# Ruling out fractional charges with products of consecutive integers: H₇⁻ as a flat ring with equal angles and spacing 0.80 Å

H₇⁻, as a flat ring with equal angles and spacing 0.80 Å. We keep all 8 electrons, in 7 atom-centred combinations of ROHF/STO-6G orbitals of the triplet. They are 1 = s(H1), 2 = s(H2), 3 = s(H3), 4 = s(H4), 5 = s(H5), 6 = s(H6), 7 = s(H7). Only h_pp and the Coulomb integrals (pp|qq) are kept, with the mean field of the other repulsion integrals included in h.

H = Σ h_pq E_pq + ½ Σ (pq|rs) (E_pq E_rs − δ_qr E_ps), where E_pq = a†_p↑ a_q↑ + a†_p↓ a_q↓. It is defined by these rounded integrals, in units of 5 millihartree, with h_pq = h_qp and (pq|rs) = (qp|rs) = (rs|pq). Any others are zero.
h11 = −512, h22 = −512, h33 = −512, h44 = −512, h55 = −512, h66 = −512, h77 = −512
(11|11) = 192, (11|22) = 108, (11|33) = 66, (11|44) = 53, (11|55) = 53, (11|66) = 66, (11|77) = 108, (22|22) = 192, (22|33) = 108, (22|44) = 66, (22|55) = 53, (22|66) = 53, (22|77) = 66, (33|33) = 192, (33|44) = 108, (33|55) = 66, (33|66) = 53, (33|77) = 53, (44|44) = 192, (44|55) = 108, (44|66) = 66, (44|77) = 53, (55|55) = 192, (55|66) = 108, (55|77) = 66, (66|66) = 192, (66|77) = 108, (77|77) = 192

Proved bounds with decimals are rounded down, and the gaps between bounds come from the printed numbers. Means, estimates and other approximate numbers below are rounded one at a time, so a list of them can miss its exact total in the last digit, and one that shows as zero may just be small. The bounds and gains that are used to compare choices come from unrounded coefficients, so a proof with rounded ones can differ from them. Choices that are combined are tuned again together, so their gains do not simply add.

With no hopping, H depends only on the occupations n_p, which are 0, 1 or 2 and add up to 8:
H = Σ h_pp n_p + ½ Σ (pp|pp) n_p (n_p − 1) + Σ_{p<q} (pp|qq) n_p n_q.
Its lowest value E belongs to the best way of assigning whole electrons to the atoms' orbitals. Finding that is hard in general, and a lower bound that is to stay tight as a real molecule's bonds are pulled apart has to solve a problem of this type. The aim is to prove which assignment is best without listing them all.

## Letting the occupations be any real numbers

Eliminate n7 with the total, and complete the square in each of the others. The weights are all positive, and the constant that is left gives E ≥ −1910.86. All the squares vanish when every orbital has the same potential, as in electronegativity equalization, which happens at
n ≈ (1.14, 1.14, 1.14, 1.14, 1.14, 1.14, 1.14).

## A good assignment

Rounding these so as to keep their total gives the occupations 2111111, with the energy −1861. Now try moving one electron at a time.
From 2111111, the best moves change the energy by 0 for 1 → 2, 0 for 1 → 3, 0 for 1 → 4 and 0 for 1 → 5. None of them lowers it, so E ≤ −1861.

## Using that they are integers

Any sum q of occupations, with signs, is an integer, so (q − k)(q − k − 1) ≥ 0 for every integer k. Products of any two of the n_p and 2 − n_p are nonnegative too. We may subtract positive multiples of these from H, so long as its quadratic part stays positive, and complete the squares again. A product can help only if it is negative where the bound is now reached. And if the proof is to be exact, the product must be zero for the best assignment.

So in each round we use the unrounded occupations to evaluate (q − k)(q − k − 1) for every short sum q, with the k that makes it lowest, and every product of two of the n_p and 2 − n_p. Each table below has up to ten of the negative ones, picked to favour those that are short, strongly negative, and zero for our assignment. Rounding their tuned multiples can make the quadratic part negative, so we try five choices of safety margin and number of decimals, and keep the first whose bound rounds up to the highest integer.

## Round 1

With sums of up to four occupations, there are 560 products to choose from.

| product | its value there | gain, if it alone is added (computed) |
| --- | --- | --- |
| (n1 − 1)(n1 − 2) | −0.12 | 1.1 |
| (n2 − 1)(n2 − 2) | −0.12 | 1.1 |
| (n3 − 1)(n3 − 2) | −0.12 | 1.1 |
| (n4 − 1)(n4 − 2) | −0.12 | 1.1 |
| (n5 − 1)(n5 − 2) | −0.12 | 1.1 |
| (n6 − 1)(n6 − 2) | −0.12 | 1.1 |
| (n7 − 1)(n7 − 2) | −0.12 | 1.1 |
| (n1 + n2 − 2)(n1 + n2 − 3) | −0.20 | 3.9 |
| (n1 + n3 − 2)(n1 + n3 − 3) | −0.20 | 2.1 |
| (n1 + n4 − 2)(n1 + n4 − 3) | −0.20 | 2.2 |

Each of these is zero for 2111111.

Tuning all the multiples together, and leaving out those that add little, subtract
28(n1 − 1)(n1 − 2) + 28(n2 − 1)(n2 − 2) + 28(n3 − 1)(n3 − 2) + 28(n4 − 1)(n4 − 2) + 28(n5 − 1)(n5 − 2) + 28(n6 − 1)(n6 − 2) + 28(n7 − 1)(n7 − 2)
Completing the squares exactly then gives E ≥ −1886.86.

## Round 2

With the best multiples the quadratic part becomes flat in some directions, so the bound is now reached on a whole line or plane, and what matters is a product's mean over a distribution there. The distribution that the products so far can't rule out has means and variances of about
(1.14, 1.14, 1.14, 1.14, 1.14, 1.14, 1.14) and (0.12, 0.12, 0.12, 0.12, 0.12, 0.12, 0.12).

| product | its mean there | gain, if it alone is added (computed) |
| --- | --- | --- |
| (n1 + n2 − 2)(n1 + n2 − 3) | −0.18 | 1.2 |
| (n1 + n7 − 2)(n1 + n7 − 3) | −0.18 | 1.2 |
| (n2 + n3 − 2)(n2 + n3 − 3) | −0.18 | 1.2 |
| (n3 + n4 − 2)(n3 + n4 − 3) | −0.18 | 1.2 |
| (n4 + n5 − 2)(n4 + n5 − 3) | −0.18 | 1.2 |
| (n5 + n6 − 2)(n5 + n6 − 3) | −0.18 | 1.2 |
| (n6 + n7 − 2)(n6 + n7 − 3) | −0.18 | 1.2 |
| (n1 + n2 + n5 − 3)(n1 + n2 + n5 − 4) | −0.21 | 1.6 |
| (n1 + n4 + n5 − 3)(n1 + n4 + n5 − 4) | −0.21 | 1.6 |
| (n1 + n4 + n7 − 3)(n1 + n4 + n7 − 4) | −0.21 | 1.6 |

Each of these is zero for 2111111.

Tuning all the multiples together, and leaving out those that add little, subtract in all
29(n1 + n2 − 2)(n1 + n2 − 3) + 29(n1 + n7 − 2)(n1 + n7 − 3) + 29(n2 + n3 − 2)(n2 + n3 − 3) + 29(n3 + n4 − 2)(n3 + n4 − 3) + 29(n4 + n5 − 2)(n4 + n5 − 3) + 29(n5 + n6 − 2)(n5 + n6 − 3) + 29(n6 + n7 − 2)(n6 + n7 − 3)
Completing the squares exactly then gives E ≥ −1869.43.

## Round 3

With the best multiples the quadratic part becomes flat in some directions, so the bound is now reached on a whole line or plane, and what matters is a product's mean over a distribution there. The distribution that the products so far can't rule out has means and variances of about
(1.14, 1.14, 1.14, 1.14, 1.14, 1.14, 1.14) and (0.13, 0.13, 0.13, 0.13, 0.13, 0.13, 0.13).

| product | its mean there | gain, if it alone is added (computed) |
| --- | --- | --- |
| (n1 + n3 − 2)(n1 + n3 − 3) | −0.18 | 0.5 |
| (n1 + n6 − 2)(n1 + n6 − 3) | −0.18 | 0.5 |
| (n2 + n4 − 2)(n2 + n4 − 3) | −0.18 | 0.5 |
| (n2 + n7 − 2)(n2 + n7 − 3) | −0.18 | 0.5 |
| (n3 + n5 − 2)(n3 + n5 − 3) | −0.18 | 0.5 |
| (n4 + n6 − 2)(n4 + n6 − 3) | −0.18 | 0.5 |
| (n5 + n7 − 2)(n5 + n7 − 3) | −0.18 | 0.5 |
| (n1 + n2 + n3 − 3)(n1 + n2 + n3 − 4) | −0.20 | 0.5 |
| (n1 + n2 + n7 − 3)(n1 + n2 + n7 − 4) | −0.20 | 0.5 |
| (n1 + n6 + n7 − 3)(n1 + n6 + n7 − 4) | −0.20 | 0.5 |

Each of these is zero for 2111111.

Tuning all the multiples together, and leaving out those that add little, subtract in all
27.7(n1 + n2 − 2)(n1 + n2 − 3) + 27.7(n1 + n7 − 2)(n1 + n7 − 3) + 27.7(n2 + n3 − 2)(n2 + n3 − 3) + 27.8(n3 + n4 − 2)(n3 + n4 − 3) + 27.7(n4 + n5 − 2)(n4 + n5 − 3) + 27.7(n5 + n6 − 2)(n5 + n6 − 3) + 27.7(n6 + n7 − 2)(n6 + n7 − 3) + 6.9(n1 + n3 − 2)(n1 + n3 − 3) + 6.9(n1 + n6 − 2)(n1 + n6 − 3) + 6.9(n2 + n4 − 2)(n2 + n4 − 3) + 6.9(n2 + n7 − 2)(n2 + n7 − 3) + 6.9(n3 + n5 − 2)(n3 + n5 − 3) + 6.9(n4 + n6 − 2)(n4 + n6 − 3) + 6.9(n5 + n7 − 2)(n5 + n7 − 3)
Completing the squares exactly then gives E ≥ −1861.42.

## Result

Every assignment has an integer energy, so the bound can be rounded up. That proves that E = −1861 exactly for this Hamiltonian, and that no assignment is better than 2111111. Letting the occupations be any real numbers made the first bound too low by about 249 millihartree.

# The same method for H₇⁻ as a flat ring with equal angles and spacing 0.95 Å

H₇⁻, as a flat ring with equal angles and spacing 0.95 Å. We keep all 8 electrons, in 7 atom-centred combinations of ROHF/STO-6G orbitals of the triplet. They are 1 = s(H1), 2 = s(H2), 3 = s(H3), 4 = s(H4), 5 = s(H5), 6 = s(H6), 7 = s(H7). Only h_pp and the Coulomb integrals (pp|qq) are kept, with the mean field of the other repulsion integrals included in h.

H = Σ h_pq E_pq + ½ Σ (pq|rs) (E_pq E_rs − δ_qr E_ps), where E_pq = a†_p↑ a_q↑ + a†_p↓ a_q↓. It is defined by these rounded integrals, in units of 5 millihartree, with h_pq = h_qp and (pq|rs) = (qp|rs) = (rs|pq). Any others are zero.
h11 = −474, h22 = −474, h33 = −474, h44 = −474, h55 = −474, h66 = −474, h77 = −474
(11|11) = 182, (11|22) = 97, (11|33) = 58, (11|44) = 46, (11|55) = 46, (11|66) = 58, (11|77) = 97, (22|22) = 182, (22|33) = 97, (22|44) = 58, (22|55) = 46, (22|66) = 46, (22|77) = 58, (33|33) = 182, (33|44) = 97, (33|55) = 58, (33|66) = 46, (33|77) = 46, (44|44) = 182, (44|55) = 97, (44|66) = 58, (44|77) = 46, (55|55) = 182, (55|66) = 97, (55|77) = 58, (66|66) = 182, (66|77) = 97, (77|77) = 182

With no hopping, H depends only on the occupations n_p, which are 0, 1 or 2 and add up to 8:
H = Σ h_pp n_p + ½ Σ (pp|pp) n_p (n_p − 1) + Σ_{p<q} (pp|qq) n_p n_q.
Its lowest value E belongs to the best way of assigning whole electrons to the atoms' orbitals.

## Letting the occupations be any real numbers

Eliminate n7 with the total, and complete the square in each of the others. The weights are all positive, and the constant that is left gives E ≥ −1850.29. All the squares vanish when every orbital has the same potential, as in electronegativity equalization, which happens at
n ≈ (1.14, 1.14, 1.14, 1.14, 1.14, 1.14, 1.14).

## A good assignment

Rounding these so as to keep their total gives the occupations 2111111, with the energy −1801. Now try moving one electron at a time.
From 2111111, the best moves change the energy by 0 for 1 → 2, 0 for 1 → 3, 0 for 1 → 4 and 0 for 1 → 5. None of them lowers it, so E ≤ −1801.

## Round 1

With sums of up to four occupations, there are 560 products to choose from.

| product | its value there | gain, if it alone is added (computed) |
| --- | --- | --- |
| (n1 − 1)(n1 − 2) | −0.12 | 1.1 |
| (n2 − 1)(n2 − 2) | −0.12 | 1.1 |
| (n3 − 1)(n3 − 2) | −0.12 | 1.1 |
| (n4 − 1)(n4 − 2) | −0.12 | 1.1 |
| (n5 − 1)(n5 − 2) | −0.12 | 1.1 |
| (n6 − 1)(n6 − 2) | −0.12 | 1.1 |
| (n7 − 1)(n7 − 2) | −0.12 | 1.1 |
| (n1 + n2 − 2)(n1 + n2 − 3) | −0.20 | 3.9 |
| (n1 + n3 − 2)(n1 + n3 − 3) | −0.20 | 2.2 |
| (n1 + n4 − 2)(n1 + n4 − 3) | −0.20 | 2.3 |

Each of these is zero for 2111111.

Tuning all the multiples together, and leaving out those that add little, subtract
29(n1 − 1)(n1 − 2) + 29(n2 − 1)(n2 − 2) + 29(n3 − 1)(n3 − 2) + 29(n4 − 1)(n4 − 2) + 29(n5 − 1)(n5 − 2) + 29(n6 − 1)(n6 − 2) + 29(n7 − 1)(n7 − 2)
Completing the squares exactly then gives E ≥ −1825.43.

## Round 2

With the best multiples the quadratic part becomes flat in some directions, so the bound is now reached on a whole line or plane, and what matters is a product's mean over a distribution there. The distribution that the products so far can't rule out has means and variances of about
(1.14, 1.14, 1.14, 1.14, 1.14, 1.14, 1.14) and (0.12, 0.12, 0.12, 0.12, 0.12, 0.12, 0.12).

| product | its mean there | gain, if it alone is added (computed) |
| --- | --- | --- |
| (n1 + n2 − 2)(n1 + n2 − 3) | −0.18 | 1.1 |
| (n1 + n7 − 2)(n1 + n7 − 3) | −0.18 | 1.1 |
| (n2 + n3 − 2)(n2 + n3 − 3) | −0.18 | 1.1 |
| (n3 + n4 − 2)(n3 + n4 − 3) | −0.18 | 1.1 |
| (n4 + n5 − 2)(n4 + n5 − 3) | −0.18 | 1.1 |
| (n5 + n6 − 2)(n5 + n6 − 3) | −0.18 | 1.1 |
| (n6 + n7 − 2)(n6 + n7 − 3) | −0.18 | 1.1 |
| (n1 + n2 + n5 − 3)(n1 + n2 + n5 − 4) | −0.21 | 1.5 |
| (n1 + n4 + n5 − 3)(n1 + n4 + n5 − 4) | −0.21 | 1.5 |
| (n1 + n4 + n7 − 3)(n1 + n4 + n7 − 4) | −0.21 | 1.5 |

Each of these is zero for 2111111.

Tuning all the multiples together, and leaving out those that add little, subtract in all
29(n1 + n2 − 2)(n1 + n2 − 3) + 29(n1 + n7 − 2)(n1 + n7 − 3) + 29(n2 + n3 − 2)(n2 + n3 − 3) + 29(n3 + n4 − 2)(n3 + n4 − 3) + 29(n4 + n5 − 2)(n4 + n5 − 3) + 29(n5 + n6 − 2)(n5 + n6 − 3) + 29(n6 + n7 − 2)(n6 + n7 − 3)
Completing the squares exactly then gives E ≥ −1808.86.

## Round 3

With the best multiples the quadratic part becomes flat in some directions, so the bound is now reached on a whole line or plane, and what matters is a product's mean over a distribution there. The distribution that the products so far can't rule out has means and variances of about
(1.14, 1.14, 1.14, 1.14, 1.14, 1.14, 1.14) and (0.13, 0.13, 0.13, 0.13, 0.13, 0.13, 0.13).

| product | its mean there | gain, if it alone is added (computed) |
| --- | --- | --- |
| (n1 + n3 − 2)(n1 + n3 − 3) | −0.18 | 0.2 |
| (n1 + n6 − 2)(n1 + n6 − 3) | −0.18 | 0.2 |
| (n2 + n4 − 2)(n2 + n4 − 3) | −0.18 | 0.2 |
| (n2 + n7 − 2)(n2 + n7 − 3) | −0.18 | 0.2 |
| (n3 + n5 − 2)(n3 + n5 − 3) | −0.18 | 0.2 |
| (n4 + n6 − 2)(n4 + n6 − 3) | −0.18 | 0.2 |
| (n5 + n7 − 2)(n5 + n7 − 3) | −0.18 | 0.2 |
| (n1 + n2 + n3 − 3)(n1 + n2 + n3 − 4) | −0.20 | 0.1 |
| (n1 + n2 + n7 − 3)(n1 + n2 + n7 − 4) | −0.20 | 0.1 |
| (n1 + n6 + n7 − 3)(n1 + n6 + n7 − 4) | −0.20 | 0.1 |

Each of these is zero for 2111111.

Tuning all the multiples together, and leaving out those that add little, subtract in all
26.3(n1 + n2 − 2)(n1 + n2 − 3) + 26.2(n1 + n7 − 2)(n1 + n7 − 3) + 26.2(n2 + n3 − 2)(n2 + n3 − 3) + 26.5(n3 + n4 − 2)(n3 + n4 − 3) + 26.2(n4 + n5 − 2)(n4 + n5 − 3) + 26.3(n5 + n6 − 2)(n5 + n6 − 3) + 26.2(n6 + n7 − 2)(n6 + n7 − 3) + 7.4(n1 + n3 − 2)(n1 + n3 − 3) + 7.4(n1 + n6 − 2)(n1 + n6 − 3) + 7.4(n2 + n4 − 2)(n2 + n4 − 3) + 7.4(n2 + n7 − 2)(n2 + n7 − 3) + 7.4(n3 + n5 − 2)(n3 + n5 − 3) + 7.4(n4 + n6 − 2)(n4 + n6 − 3) + 7.4(n5 + n7 − 2)(n5 + n7 − 3)
Completing the squares exactly then gives E ≥ −1802.20.

## Round 4

With the best multiples the quadratic part becomes flat in some directions, so the bound is now reached on a whole line or plane, and what matters is a product's mean over a distribution there. The distribution that the products so far can't rule out has means and variances of about
(1.14, 1.14, 1.14, 1.14, 1.14, 1.14, 1.14) and (0.09, 0.09, 0.09, 0.09, 0.09, 0.09, 0.09).

| product | its mean there | gain, if it alone is added (computed) |
| --- | --- | --- |
| (n1 + n4 − 2)(n1 + n4 − 3) | −0.14 | 0.1 |
| (n1 + n5 − 2)(n1 + n5 − 3) | −0.14 | 0.1 |
| (n2 + n5 − 2)(n2 + n5 − 3) | −0.14 | 0.1 |
| (n2 + n6 − 2)(n2 + n6 − 3) | −0.14 | 0.1 |
| (n3 + n6 − 2)(n3 + n6 − 3) | −0.14 | 0.1 |
| (n3 + n7 − 2)(n3 + n7 − 3) | −0.14 | 0.1 |
| (n4 + n7 − 2)(n4 + n7 − 3) | −0.14 | 0.1 |
| (n1 + n2 + n5 − 3)(n1 + n2 + n5 − 4) | −0.20 | 0.1 |
| (n1 + n4 + n5 − 3)(n1 + n4 + n5 − 4) | −0.20 | 0.1 |
| (n1 + n4 + n7 − 3)(n1 + n4 + n7 − 4) | −0.20 | 0.1 |

Each of these is zero for 2111111.

Tuning all the multiples together, and leaving out those that add little, subtract in all
26(n1 + n2 − 2)(n1 + n2 − 3) + 26(n1 + n7 − 2)(n1 + n7 − 3) + 26.2(n2 + n3 − 2)(n2 + n3 − 3) + 26.4(n3 + n4 − 2)(n3 + n4 − 3) + 26.4(n4 + n5 − 2)(n4 + n5 − 3) + 26.4(n5 + n6 − 2)(n5 + n6 − 3) + 26.2(n6 + n7 − 2)(n6 + n7 − 3) + 7.4(n1 + n3 − 2)(n1 + n3 − 3) + 7.4(n1 + n6 − 2)(n1 + n6 − 3) + 7.4(n2 + n4 − 2)(n2 + n4 − 3) + 7.2(n2 + n7 − 2)(n2 + n7 − 3) + 6.9(n3 + n5 − 2)(n3 + n5 − 3) + 6.9(n4 + n6 − 2)(n4 + n6 − 3) + 7.4(n5 + n7 − 2)(n5 + n7 − 3) + 0.7(n2 + n6 − 2)(n2 + n6 − 3) + 0.2(n3 + n6 − 2)(n3 + n6 − 3) + 0.7(n3 + n7 − 2)(n3 + n7 − 3) + 1.4(n1 + n2 + n5 − 3)(n1 + n2 + n5 − 4) + 0.7(n1 + n4 + n5 − 3)(n1 + n4 + n5 − 4) + 1.4(n1 + n4 + n7 − 3)(n1 + n4 + n7 − 4)
Completing the squares exactly then gives E ≥ −1801.32.

## Result

Every assignment has an integer energy, so the bound can be rounded up. That proves that E = −1801 exactly for this Hamiltonian, and that no assignment is better than 2111111. Letting the occupations be any real numbers made the first bound too low by about 246 millihartree.

# The same method for H₇⁻ as a flat ring with equal angles and spacing 1.75 Å

H₇⁻, as a flat ring with equal angles and spacing 1.75 Å. We keep all 8 electrons, in 7 atom-centred combinations of ROHF/STO-6G orbitals of the triplet. They are 1 = s(H1), 2 = s(H2), 3 = s(H3), 4 = s(H4), 5 = s(H5), 6 = s(H6), 7 = s(H7). Only h_pp and the Coulomb integrals (pp|qq) are kept, with the mean field of the other repulsion integrals included in h.

H = Σ h_pq E_pq + ½ Σ (pq|rs) (E_pq E_rs − δ_qr E_ps), where E_pq = a†_p↑ a_q↑ + a†_p↓ a_q↓. It is defined by these rounded integrals, in units of 5 millihartree, with h_pq = h_qp and (pq|rs) = (qp|rs) = (rs|pq). Any others are zero.
h11 = −333, h22 = −333, h33 = −333, h44 = −333, h55 = −333, h66 = −333, h77 = −333
(11|11) = 159, (11|22) = 59, (11|33) = 33, (11|44) = 27, (11|55) = 27, (11|66) = 33, (11|77) = 59, (22|22) = 159, (22|33) = 60, (22|44) = 33, (22|55) = 27, (22|66) = 27, (22|77) = 33, (33|33) = 159, (33|44) = 60, (33|55) = 33, (33|66) = 27, (33|77) = 27, (44|44) = 159, (44|55) = 60, (44|66) = 33, (44|77) = 27, (55|55) = 159, (55|66) = 60, (55|77) = 33, (66|66) = 159, (66|77) = 60, (77|77) = 159

With no hopping, H depends only on the occupations n_p, which are 0, 1 or 2 and add up to 8:
H = Σ h_pp n_p + ½ Σ (pp|pp) n_p (n_p − 1) + Σ_{p<q} (pp|qq) n_p n_q.
Its lowest value E belongs to the best way of assigning whole electrons to the atoms' orbitals.

## Letting the occupations be any real numbers

Eliminate n7 with the total, and complete the square in each of the others. The weights are all positive, and the constant that is left gives E ≥ −1478.63. All the squares vanish when every orbital has the same potential, as in electronegativity equalization, which happens at
n ≈ (1.15, 1.15, 1.14, 1.14, 1.14, 1.14, 1.15).

## A good assignment

Rounding these so as to keep their total gives the occupations 2111111, with the energy −1429. Now try moving one electron at a time.
From 2111111, the best moves change the energy by 1 for 1 → 2, 2 for 1 → 3, 2 for 1 → 4 and 1 for 1 → 7. None of them lowers it, so E ≤ −1429.

## Round 1

With sums of up to four occupations, there are 560 products to choose from.

| product | its value there | gain, if it alone is added (computed) |
| --- | --- | --- |
| (n1 − 1)(n1 − 2) | −0.13 | 1.5 |
| (n2 − 1)(n2 − 2) | −0.12 | 1.3 |
| (n3 − 1)(n3 − 2) | −0.12 | 1.2 |
| (n4 − 1)(n4 − 2) | −0.12 | 1.2 |
| (n5 − 1)(n5 − 2) | −0.12 | 1.2 |
| (n6 − 1)(n6 − 2) | −0.12 | 1.2 |
| (n7 − 1)(n7 − 2) | −0.12 | 1.3 |
| (n1 + n2 − 2)(n1 + n2 − 3) | −0.21 | 4.3 |
| (n1 + n4 − 2)(n1 + n4 − 3) | −0.21 | 3.0 |
| (n1 + n7 − 2)(n1 + n7 − 3) | −0.21 | 4.3 |

Each of these is zero for 2111111.

Tuning all the multiples together, and leaving out those that add little, subtract
41(n1 − 1)(n1 − 2) + 41(n2 − 1)(n2 − 2) + 38(n3 − 1)(n3 − 2) + 38(n4 − 1)(n4 − 2) + 38(n5 − 1)(n5 − 2) + 41(n6 − 1)(n6 − 2) + 40(n7 − 1)(n7 − 2) + 7(n1 + n7 − 2)(n1 + n7 − 3)
Completing the squares exactly then gives E ≥ −1443.63.

## Round 2

With the best multiples the quadratic part becomes flat in some directions, so the bound is now reached on a whole line or plane, and what matters is a product's mean over a distribution there. The distribution that the products so far can't rule out has means and variances of about
(1.09, 1.19, 1.15, 1.15, 1.15, 1.18, 1.08) and (0.08, 0.16, 0.12, 0.13, 0.13, 0.15, 0.08).

| product | its mean there | gain, if it alone is added (computed) |
| --- | --- | --- |
| (n1 + n2 − 2)(n1 + n2 − 3) | −0.18 | 0.8 |
| (n2 + n3 − 2)(n2 + n3 − 3) | −0.22 | 1.9 |
| (n2 + n5 − 2)(n2 + n5 − 3) | −0.16 | 0.4 |
| (n3 + n4 − 2)(n3 + n4 − 3) | −0.20 | 1.7 |
| (n3 + n6 − 2)(n3 + n6 − 3) | −0.16 | 0.4 |
| (n4 + n5 − 2)(n4 + n5 − 3) | −0.20 | 1.7 |
| (n5 + n6 − 2)(n5 + n6 − 3) | −0.22 | 1.9 |
| (n6 + n7 − 2)(n6 + n7 − 3) | −0.17 | 0.7 |
| (n1 + n2 + n5 − 3)(n1 + n2 + n5 − 4) | −0.21 | 1.3 |
| (n1 + n4 + n7 − 3)(n1 + n4 + n7 − 4) | −0.22 | 1.4 |

Each of these is zero for 2111111.

Tuning all the multiples together, and leaving out those that add little, subtract in all
27.6(n1 − 1)(n1 − 2) + 25.6(n2 − 1)(n2 − 2) + 22.1(n3 − 1)(n3 − 2) + 21.7(n4 − 1)(n4 − 2) + 21.8(n5 − 1)(n5 − 2) + 21.8(n6 − 1)(n6 − 2) + 25.3(n7 − 1)(n7 − 2) + 17.4(n1 + n7 − 2)(n1 + n7 − 3) + 17.2(n1 + n2 − 2)(n1 + n2 − 3) + 18.8(n2 + n3 − 2)(n2 + n3 − 3) + 19.7(n3 + n4 − 2)(n3 + n4 − 3) + 19.7(n4 + n5 − 2)(n4 + n5 − 3) + 19.7(n5 + n6 − 2)(n5 + n6 − 3) + 19(n6 + n7 − 2)(n6 + n7 − 3)
Completing the squares exactly then gives E ≥ −1431.47.

## Round 3

With the best multiples the quadratic part becomes flat in some directions, so the bound is now reached on a whole line or plane, and what matters is a product's mean over a distribution there. The distribution that the products so far can't rule out has means and variances of about
(1.22, 1.15, 1.12, 1.12, 1.12, 1.12, 1.15) and (0.17, 0.13, 0.10, 0.11, 0.11, 0.10, 0.13).

| product | its mean there | gain, if it alone is added (computed) |
| --- | --- | --- |
| (n1 + n3 − 2)(n1 + n3 − 3) | −0.18 | 0.6 |
| (n1 + n6 − 2)(n1 + n6 − 3) | −0.18 | 0.6 |
| (n2 + n4 − 2)(n2 + n4 − 3) | −0.18 | 0.6 |
| (n2 + n7 − 2)(n2 + n7 − 3) | −0.15 | 0.5 |
| (n3 + n5 − 2)(n3 + n5 − 3) | −0.14 | 0.5 |
| (n4 + n6 − 2)(n4 + n6 − 3) | −0.14 | 0.5 |
| (n5 + n7 − 2)(n5 + n7 − 3) | −0.18 | 0.6 |
| (n1 + n3 + n6 − 3)(n1 + n3 + n6 − 4) | −0.22 | 0.8 |
| (n2 + n4 + n7 − 3)(n2 + n4 + n7 − 4) | −0.18 | 0.6 |
| (n2 + n5 + n7 − 3)(n2 + n5 + n7 − 4) | −0.18 | 0.6 |

Each of these is zero for 2111111.

Tuning all the multiples together, and leaving out those that add little, subtract in all
37(n1 − 1)(n1 − 2) + 29.8(n2 − 1)(n2 − 2) + 20.2(n3 − 1)(n3 − 2) + 14.2(n4 − 1)(n4 − 2) + 12.8(n5 − 1)(n5 − 2) + 21.7(n6 − 1)(n6 − 2) + 30.6(n7 − 1)(n7 − 2) + 11.2(n1 + n7 − 2)(n1 + n7 − 3) + 11.1(n1 + n2 − 2)(n1 + n2 − 3) + 15.4(n2 + n3 − 2)(n2 + n3 − 3) + 21.7(n3 + n4 − 2)(n3 + n4 − 3) + 23.4(n4 + n5 − 2)(n4 + n5 − 3) + 21.9(n5 + n6 − 2)(n5 + n6 − 3) + 14.7(n6 + n7 − 2)(n6 + n7 − 3) + 4.9(n2 + n4 − 2)(n2 + n4 − 3) + 6.9(n3 + n5 − 2)(n3 + n5 − 3) + 6(n4 + n6 − 2)(n4 + n6 − 3) + 5(n5 + n7 − 2)(n5 + n7 − 3)
Completing the squares exactly then gives E ≥ −1429.27.

## Result

Every assignment has an integer energy, so the bound can be rounded up. That proves that E = −1429 exactly for this Hamiltonian, and that no assignment is better than 2111111. Letting the occupations be any real numbers made the first bound too low by about 248 millihartree.